Four pairs in 14 levels with a shell gap, with constant pairing

A grain has 14 twofold levels at ε₁, …, ε₁₄ = 0, 1, 2, 3, 6, 7, 8, 9, 10, 11, 12, 13, 14, 15. With b_i† creating a pair in level i and n_i = b_i†b_i = 0 or 1, H = Σ 2ε_i n_i − Σ G_ij b_i†b_j, where G_ij = 0.5 for all i and j. Bound the lowest energy E of 8 electrons that are all paired (1,001 states).

Bounds are rounded outwards (lower ones down, upper ones up). Gaps come from the printed numbers.

The best single filling of four levels gives E ≤ 12 − 2 = 10. Second-order perturbation theory lowers that by 0.5²/6 + 0.5²/8 + 0.5²/8 + 0.5²/10 + … (40 terms) ≈ 0.644, to 9.356, which the bounds below show to be over E. ⟨H⟩ is linear in the positive matrix P_ij = ⟨b_i†b_j⟩ of trace 4, and a single pair's energies are ≥ −1.16, 1.36, 3.47, 5.57, …, so E ≥ 4·(−1.16) = −4.64. Yang's cap of 4·11/14 = 22/7 on P's eigenvalues gives E ≥ (22/7)·(−1.16) + (6/7)·1.36 ≥ −2.48.

Projected BCS gives E ≤ 8.936 and diagonalization gives E ≤ 8.906, a gain of 1.094 on the single filling, and gaps are shares of that. Minimizing ⟨H⟩ under more and more conditions that every state obeys (⪰ 0 marks a Gram matrix) gives lower bounds:
(1) P ⪰ 0, ⟨n_i⟩ ≤ 1 and Σ⟨n_i⟩ = 4 (105 moments, 40 ms): E ≥ 0.403, gap 777%. This optimum has |P(1,2)| = 1.00, above √((1 − ⟨n₁⟩)(1 − ⟨n₂⟩)) = √((1 − 1.00)(1 − 1.00)), which (2) forbids.
(2) Holes, ⟨b_i b_j†⟩ ⪰ 0 (105 moments, 40 ms): E ≥ 8.841, gap 5.9%.
(3) Positive density matrices for all 91 sets of two levels (196 moments, 0.3 s): E ≥ 8.841, no gain to these digits.
(4) ⟨n_i n_j⟩ ⪰ 0 and Σ_j ⟨n_i n_j⟩ = 4⟨n_i⟩ (196 moments, 0.3 s): E ≥ 8.875, gap 2.8%.
(5) The 28 matrices ⟨m b_i†b_j + (1 − m) b_j b_i†⟩ ⪰ 0, with m = n_k or 1 − n_k and i, j ≠ k (196 moments, 0.5 s): E ≥ 8.875, no gain to these digits.
(6) Both halves of (5) separately, with Σ_(k≠i,j) ⟨n_k b_i†b_j⟩ = 3 P_ij for i ≠ j (1,288 moments, 2 s): E ≥ 8.885, gap 1.9%.
At (5), dropping (2) gives 8.866, (3) gives 8.841 and (4) gives 8.841.

Some of the moments at some of these optima (uncertified), beside the trial states':
optimum | (1) | (2) | (4) | (6) | projected BCS | diagonalization
⟨n₁⟩ | 1.00 | 0.98 | 0.98 | 0.98 | 0.98 | 0.98
⟨n₂⟩ | 1.00 | 0.97 | 0.97 | 0.97 | 0.97 | 0.97
⟨n₃⟩ | 1.00 | 0.95 | 0.96 | 0.96 | 0.96 | 0.96
⟨n₄⟩ | 0.68 | 0.93 | 0.93 | 0.94 | 0.94 | 0.94
⟨n₅⟩ | 0.09 | 0.06 | 0.05 | 0.05 | 0.04 | 0.04
⟨n₆⟩ | 0.06 | 0.04 | 0.03 | 0.03 | 0.03 | 0.03
⟨n₇⟩ | 0.04 | 0.02 | 0.02 | 0.02 | 0.02 | 0.02
⟨n₈⟩ | 0.03 | 0.02 | 0.01 | 0.01 | 0.01 | 0.01
⟨n₁₄⟩ | 0.01 | 0.004 | 0.004 | 0.004 | 0.004 | 0.004
P(4,1) | 0.83 | 0.04 | 0.03 | 0.03 | 0.03 | 0.03
P(4,3) | 0.83 | 0.06 | 0.05 | 0.05 | 0.04 | 0.05
P(4,5) | 0.24 | 0.17 | 0.16 | 0.15 | 0.13 | 0.14
P(4,6) | 0.20 | 0.12 | 0.12 | 0.12 | 0.10 | 0.11
P(4,14) | 0.08 | 0.04 | 0.04 | 0.04 | 0.04 | 0.04
P's top eigenvalue | 4.00 | 1.26 | 1.21 | 1.21 | 1.18 | 1.20

So E is 8.885 to 8.906, with the lower bound from step (6), whose own certificate isn't printed. Other sectors are bounded by separate runs of step (6) and of the trial states. With levels 4 and 5 blocked by single electrons (energy 3 + 6) and three pairs in the rest, the total is 12.991 to 12.993. Breaking that pair changes the energy by 4.085 to 4.108, against 3 without interaction. With levels 3 and 5 blocked by single electrons (energy 2 + 6) and three pairs in the rest, the total is 13.945 to 13.949. Breaking that pair changes the energy by 5.039 to 5.064, against 4 without interaction.